The best order of 6 unequal ions in a quartic well

6 classical particles move on the x axis: 3 of kind A (charge q = 1, trap energy 0.25x⁴), 2 of kind B (charge q = 2, trap energy 0.5x⁴) and 1 of kind C (charge q = 9, trap energy 2.25x⁴). A pair at distance r adds qq′/r. Find the order in the ground state, and enclose its energy E₀.

Bounds, including the cost of other orders, are rounded outwards (lower ones down, upper ones up), and the closest rival's energy down and its slack up. Percentages come from the printed bounds.

In a fixed order each pair energy is convex in x′ − x, so it lies above its tangent at trial positions, a constant force qq′/r². The particles then decouple. With G the net force on one from the others, minimizing qx⁴/4 − Gx gives E ≥ E_trial − Σ [qx⁴/4 − Gx + ¾(G⁴/q)^(1/3)] for that whole order. Take ABBAAC at −2.094, −1.539, −0.886, −0.326, 0.145, 1.257. For each later particle, a row gives the distance, the pair energy and the force on that particle.
A₁ | 0.555, 3.6036, 6.493 | 1.208, 1.65563, 1.3706 | 1.768, 0.56561, 0.3199 | 2.239, 0.44663, 0.1995 | 3.351, 2.68577, 0.8015
B₂ | 0.653, 6.12557, 9.3807 | 1.213, 1.6488, 1.3593 | 1.684, 1.18765, 0.7053 | 2.796, 6.43777, 2.3025
B₃ | 0.56, 3.57143, 6.3776 | 1.031, 1.93986, 1.8815 | 2.143, 8.39944, 3.9195
A₄ | 0.471, 2.12314, 4.5077 | 1.583, 5.68541, 3.5915
A₅ | 1.112, 8.09353, 7.2783
particle | G | qx³ | slack
A₁ | −9.1845 | −9.1818 | 2.7×10⁻⁷
B₂ | −7.2548 | −7.2903 | 4.4×10⁻⁵
B₃ | −1.4273 | −1.391 | 0.00014
A₄ | −0.0424 | −0.0346 | 9.0×10⁻⁵
A₅ | 0.0157 | 0.003 | 0.00078
C₆ | 17.8933 | 17.8751 | 3.9×10⁻⁶
The rows' pair energies sum to 8.95724 + 15.39979 + 13.91073 + 7.80855 + 8.09353, and the trap adds 13.53993. The minimum for ABBAAC is therefore in [67.7087, 67.7098].

trial for ABBAAC | lower | upper | gap/E₀
equal spacing 0.7 from −2.35, matched to the equilibrium | 31 | 72 | 61%
equilibrium rounded to 0.1 | 60.4 | 68.0 | 11%
equilibrium rounded to 0.01 | 67.45 | 67.72 | 0.40%
equilibrium rounded to 0.001 | 67.7087 | 67.7098 | 0.0016%

The closest rival, ABABAC, taken at −2.1, −1.54, −1.02, −0.48, 0.13, 1.26, has the unbalanced forces 0.266, −0.287, −0.031, 0.082, −0.001, −0.185, so it can't go below its energy less its slack, 67.856 − 0.009 = 67.847. Certifying all 30 orders (up to reflection) at their equilibria, in interval arithmetic, took 0.03 s. The table has the lowest 14 and the highest two.
rank | order | spacings | E, at least
1 | ABBAAC | 0.56, 0.65, 0.56, 0.47, 1.11 | 67.7097
2 | ABABAC | 0.55, 0.52, 0.54, 0.61, 1.13 | 67.854
3 | BBAAAC | 0.65, 0.53, 0.43, 0.46, 1.10 | 67.897
4 | AABBAC | 0.43, 0.52, 0.68, 0.62, 1.14 | 67.906
5 | BABAAC | 0.52, 0.52, 0.55, 0.47, 1.11 | 67.952
6 | BAABAC | 0.52, 0.40, 0.53, 0.60, 1.12 | 68.145
7 | ABAABC | 0.55, 0.51, 0.42, 0.57, 1.31 | 68.151
8 | AABABC | 0.43, 0.51, 0.54, 0.58, 1.31 | 68.158
9 | ABBACA | 0.57, 0.68, 0.62, 1.17, 1.07 | 68.320
10 | AAABBC | 0.42, 0.39, 0.52, 0.72, 1.33 | 68.356
11 | ACAABB | 1.07, 1.15, 0.47, 0.56, 0.67 | 68.409
12 | BAAABC | 0.51, 0.39, 0.41, 0.56, 1.30 | 68.454
13 | ACABAB | 1.07, 1.17, 0.61, 0.54, 0.54 | 68.530
14 | ABABCA | 0.56, 0.54, 0.58, 1.36, 1.07 | 68.604
29 | AABCAB | 0.44, 0.55, 1.32, 1.07, 0.57 | 71.09
30 | AAACBB | 0.44, 0.43, 1.06, 1.33, 0.71 | 71.15
The first equilibrium's energy is at most 67.7098. So 67.7097 ≤ E₀ ≤ 67.7098, and the ground state is ABBAAC. Any inequivalent order costs at least 0.14 more, about 0.21% of E₀.